Quantum bond vibrations in a C₁₃H₇ skeleton with one four-membered ring and three five-membered rings

In a Su–Schrieffer–Heeger model without Coulomb terms, 13 π electrons in all, each of spin ½, move on 13 carbon atoms, bonded along 1–2–3–4–5–6–7–8–1, 3–7, 4–10–11–12–13–9–10, 5–9. The one-electron matrix h has −t on each of the 16 bonds, and each t is the coordinate of its own untruncated oscillator, with the potential (t − 1)²/κ and the quantum ω. In units of an unstrained bond's hopping, κ = 0.8 and ω = 0.2. Enclose the ground energy E, counted from the free oscillators' zero-point energy.

Bounds are rounded outwards (lower ones down, upper ones up), and both terms of a bond's energy are rounded so as to lower it. The tables' gaps come from the printed numbers.

At t = 1, det(x + h) = (x² + x − 1)(x¹¹ − x¹⁰ − 14x⁹ + 13x⁸ + 66x⁷ − 59x⁶ − 121x⁵ + 108x⁴ + 70x³ − 62x² − 2x + 2). The occupied Hückel levels are −2.633, −2.077, −1.420, −1.141, −0.817, −0.618, −0.188, the last singly, which before rounding give −17.598. A Lewis structure that doubles 1–8, 3–7, 4–10, 5–6, 9–13, 11–12, at t = 1.8, gives E ≤ −6·2.8 = −16.8.

At any geometry the electrons' energy is at least −tr|X|, with X = h − μ, and tr|X| ≤ tr(A + XA⁻¹X)/2 for every matrix A > 0. That is quadratic in the t's, so H lies above a set of softened harmonic oscillators. For μ = 0 and a diagonal A, each atom adds −A/2. A bond gains −ct², with c the mean of 1/A on its two atoms, and its ground energy is −c/(1 − κc) + (ω/2)(√(1 − κc) − 1).
A = 2.4, as in McClelland's bound, gives E ≥ −13·1.2 − 16(0.625 + 0.0184) = −25.8944. Better, take A = 2.2 on the seven atoms with two bonds and 2.6 on the six atoms with three bonds:
four bonds of type 2–2: c = 5/11, 1 − κc = 7/11, energy −0.7143 − 0.0203
six bonds of type 2–3: c = 60/143, 1 − κc = 95/143, energy −0.6316 − 0.0185
six bonds of type 3–3: c = 5/13, 1 − κc = 9/13, energy −0.5556 − 0.0168
So E ≥ −(7·2.2 + 6·2.6)/2 − 4·0.7346 − 6·0.6501 − 6·0.5724 = −25.7734.

From above, relaxing the bonds to t = 1 + κp, with p the bond order, moves the levels to −3.71, −3.00, −2.09, −1.76, −1.22, −0.92, −0.27, at an elastic cost of 4.043. From the unrounded levels, that determinant gives E ≤ −21.616, and mixing in states with one phonon and one electron–hole pair gives E ≤ −21.749 (40 ms). The tables give upper minus lower bound relative to the upper bound's gain over Hückel, here 4.151. The choice A = |X|, with μ at the Fermi level, makes the inequality exact at one geometry, but here μ lies on the half-filled level, so |X| is singular. The first two rows are worked above, and the last bound is a separate certificate with a full matrix A.
A | E ≥ | gap
a number | −25.8944 | 100%
by number of bonds | −25.7734 | 97%
optimized (20 ms) | −22.457 | 17%

The optimized A leaves frequencies of 0.38, 0.44, 0.46, 0.49, 0.52, 0.55, 0.59, 0.60, 0.65, 0.69, 0.72, 0.73, 0.76, 0.77, 0.81, 0.84 times ω. Against the determinant it loses 0.841, 29% of that in the potential's minimum and 71% in zero-point energy, while the phonon admixture gains 0.133. Uncertified:
bonds | relaxed t | mean t in the lower bound
1–2 | 1.49 | 1.49
1–8 | 1.54 | 1.52
2–3 | 1.47 | 1.45
3–4 | 1.44 | 1.43
3–7 | 1.34 | 1.33
4–5 | 1.22 | 1.25
4–10 | 1.48 | 1.44
5–6 | 1.50 | 1.50
5–9 | 1.43 | 1.38
6–7 | 1.46 | 1.44
7–8 | 1.43 | 1.43
9–10 | 1.22 | 1.24
9–13 | 1.51 | 1.51
10–11 | 1.49 | 1.47
11–12 | 1.52 | 1.51
12–13 | 1.50 | 1.48

one change | range of relaxed t | E ≥, optimized A | E ≤ | gap
ω = 0.03 | as above | −21.892 | −21.638 | 6.3%
ω = 0.3 | as above | −22.744 | −21.804 | 22%
ω = 0.5 | as above | −23.266 | −21.900 | 32%
ω = 1 | as above | −24.411 | −22.087 | 52%
κ = 0.1 | 1.03 to 1.07 | −18.284 | −18.121 | 31%
κ = 0.2 | 1.06 to 1.13 | −18.901 | −18.642 | 25%
κ = 0.3 | 1.09 to 1.20 | −19.506 | −19.162 | 22%
κ = 1.2 | 1.28 to 1.85 | −24.795 | −23.815 | 16%
κ = 1.5 | 1.29 to 2.15 | −26.559 | −25.370 | 15%